Density-matrix bounds for HNO and a second HNO at infinite separation

A is triplet nitroxyl (HNO). The model geometry, chosen for the triplet, is Cs, with these bond lengths in Å: N–O 1.21; N–H 1.03. Angle: H–N–O 120°. H_A is its Coulomb Hamiltonian in the natural orbitals of a ³A″ CASSCF(6,5)/def2-SVP solution (Cs labels), with 5 inner orbitals (4 a′, 1 a″) kept full. It is counted from the determinant with occupations |22110⟩, at −129.6705 hartree.
1 (a′): in-plane π(N–O); N 2p 39%, N 2s 34%
2 (a′): σ(N–H); N 2p 45%, H 1s 33%
3 (a′): in-plane π*(N–O); O 2p 66%, N 2p 21%
4 (a″): π*(N–O); N 2p 76%, O 2p 23%
5 (a′): σ*(N–H); H 1s 56%, N 2p 29%

B is a copy of A, with orbitals 6 to 10.

E is the lowest energy, in millihartree (mEh), of H = H_A + H_B with 12 electrons, in any spin and shared in any way between these fixed orbitals. This finite model is defined by its integrals in double precision, and its lower bounds say nothing about the continuum. Does a lower bound for the whole equal the sum of those for the parts?

Energy bounds are rounded outwards (lower ones down, upper ones up). The gaps and percentages that follow come from the printed numbers.

⟨H⟩ is linear in the one- and two-electron density matrices (the moments), so its minimum under conditions that every state obeys is a lower bound, here certified in interval arithmetic. The minimizing moments are called the optimum. With annihilators a, occupations n = a†a and their total N, ⟨Y†Y⟩ ≥ 0 for any linear combination Y of monomials aa (D), a†a† (Q) or a†a (G). For aaa (T1) or a†aa (T2), the three-electron terms cancel in ⟨Y†Y + YY†⟩ ≥ 0. T2′ is ⟨Y†Y + CC†⟩ ≥ 0, where C is of type a†aa and Y adds single annihilators to it.

With 6 electrons, A's lowest triplet has the leading weights |22110⟩ 0.987, |20112⟩ 0.0063, |21111⟩ 0.0021, |12111⟩ 0.0019. H conserves N_A, the number of electrons on A, so each part can be bounded alone at each charge, by DQG from below and full CI from above.
N_A | charges | spins of the trial states | E_A in | E_B in | sum in
4 | HNO²⁺ + HNO²⁻ | 0, 0 | [1245.1, 1247.9] | [689.4, 689.5] | [1934.5, 1937.4]
5 | HNO⁺ + HNO⁻ | 1/2, 1/2 | [360.8, 375.0] | [83.0, 84.6] | [443.8, 459.6]
6 | HNO + HNO | 1, 1 | [−28.762, −22.163] | [−28.762, −22.163] | [−57.524, −44.326]
7 | HNO⁻ + HNO⁺ | 1/2, 1/2 | [83.0, 84.6] | [360.8, 375.0] | [443.8, 459.6]
8 | HNO²⁻ + HNO²⁺ | 0, 0 | [689.4, 689.5] | [1245.1, 1247.9] | [1934.5, 1937.4]
By the same method, the other splits lie above 5112. So −57.524 ≤ E ≤ −44.326, and this model's lowest split is HNO + HNO. T1 and T2′ on each part raise the lower bound to −44.422. The trial energy of HNO⁺ + HNO⁻ is 503.926 mEh higher. This transfer energy is not the real species', since the orbitals were optimized for HNO + HNO, and favour those charges. The correlation energy, −E, is thus 44.326 mEh.

Now bound all 10 orbitals together, with spin-averaged moments and only ⟨X(N − 12)⟩ = 0 for X = 1 or a†a. The integer cuts are ⟨(N_A − j)(N_A − j − 1)⟩ ≥ 0 for whole j, which hold since no integer lies between j and j + 1. Gaps are to the numerically exact trial energy, −44.326. The last four columns are rounded, uncertified moments of each optimum.
conditions | E ≥ | gap over correlation energy | seconds | ⟨N_A⟩ | its variance | ⟨H_A⟩ | ⟨H_B⟩
DQ | −4113 | 9179% | 0.3 | 6.000 | −12.000 | −2056.1 | −2056.1
DQ, and variance ≥ 0 | −800 | 1705% | 0.4 | 6.000 | 0.000 | −399.9 | −399.9
DQG | −58.37 | 32% | 1.1 | 6.000 | 0.002 | −29.2 | −29.2
DQG+T1 | −50.74 | 14% | 1.8 | 6.000 | 0.001 | −25.4 | −25.4
DQG, plus T1 and T2′ on each part | −44.486 | 0.36% | 1.7 | 6.000 | 0.000 | −22.2 | −22.2
DQG+T1+T2′ | −44.422 | 0.22% | 15 | 6.000 | 0.000 | −22.2 | −22.2
DQG and integer cuts | −58.37 | 32% | 0.9 | 6.000 | 0.002 | −29.2 | −29.2
DQG+T1+T2′ and integer cuts | −44.422 | 0.22% | 14 | 6.000 | 0.000 | −22.2 | −22.2

DQ allows a negative variance, which G forbids with Y = N_A − 6.000. Variance ≥ 0 alone brings 82% of G's gain. DQG on the whole is 0.846 mEh (1.9% of the correlation energy) below DQG on the parts. Its occupations are 1.99, 1.98, 1.02, 0.99, 0.02, 1.99, 1.98, 1.02, 0.99, 0.02, against 2.00, 1.98, 1.00, 1.00, 0.02, 2.00, 1.98, 1.00, 1.00, 0.02 in Ψ, the product of the two trial states, each averaged over its spin. The line through A's lower bounds at 6 and 7 electrons passes under those at every other charge, shown or not, so H_A ≥ −28.762 + 111.762(N_A − 6). At ⟨N_A⟩ − 6 = 0.0000 that asks for −28.8, and the optimum's −29.2 breaks it.

The DQG optimum violates T1 within one part, for example on orbitals 2 [A: σ(N–H)], 3 [A: in-plane π*(N–O)] and 5 [A: σ*(N–H)]. For Y = a₅↑a₃↑a₂↑ (braces are anticommutators), {Y†, Y} = n₂↑n₃↑n₅↑ + (1−n₂↑)(1−n₃↑)(1−n₅↑) = 1 − n₂↑ − n₃↑ − n₅↑ + n₂↑n₃↑ + n₂↑n₅↑ + n₃↑n₅↑ has the mean 0.001 in Ψ, but −0.004 in that optimum. Adding this inequality gives E ≥ −57.95, closing 3.0% of the gap.

The DQG optimum violates T2 within one part, for example on orbitals 3 [A: in-plane π*(N–O)] and 5 [A: σ*(N–H)]. For Y = a†₅↓a₅↑a₃↑, {Y†, Y} = n₃↑n₅↑(1−n₅↓) + (1−n₃↑)(1−n₅↑)n₅↓ = n₅↓ + n₃↑n₅↑ − n₃↑n₅↓ − n₅↑n₅↓ has the mean 0.002 in Ψ, but −0.005 in that optimum. Adding this inequality gives E ≥ −57.83, closing 3.8% of the gap. Some tries that closed less are left out.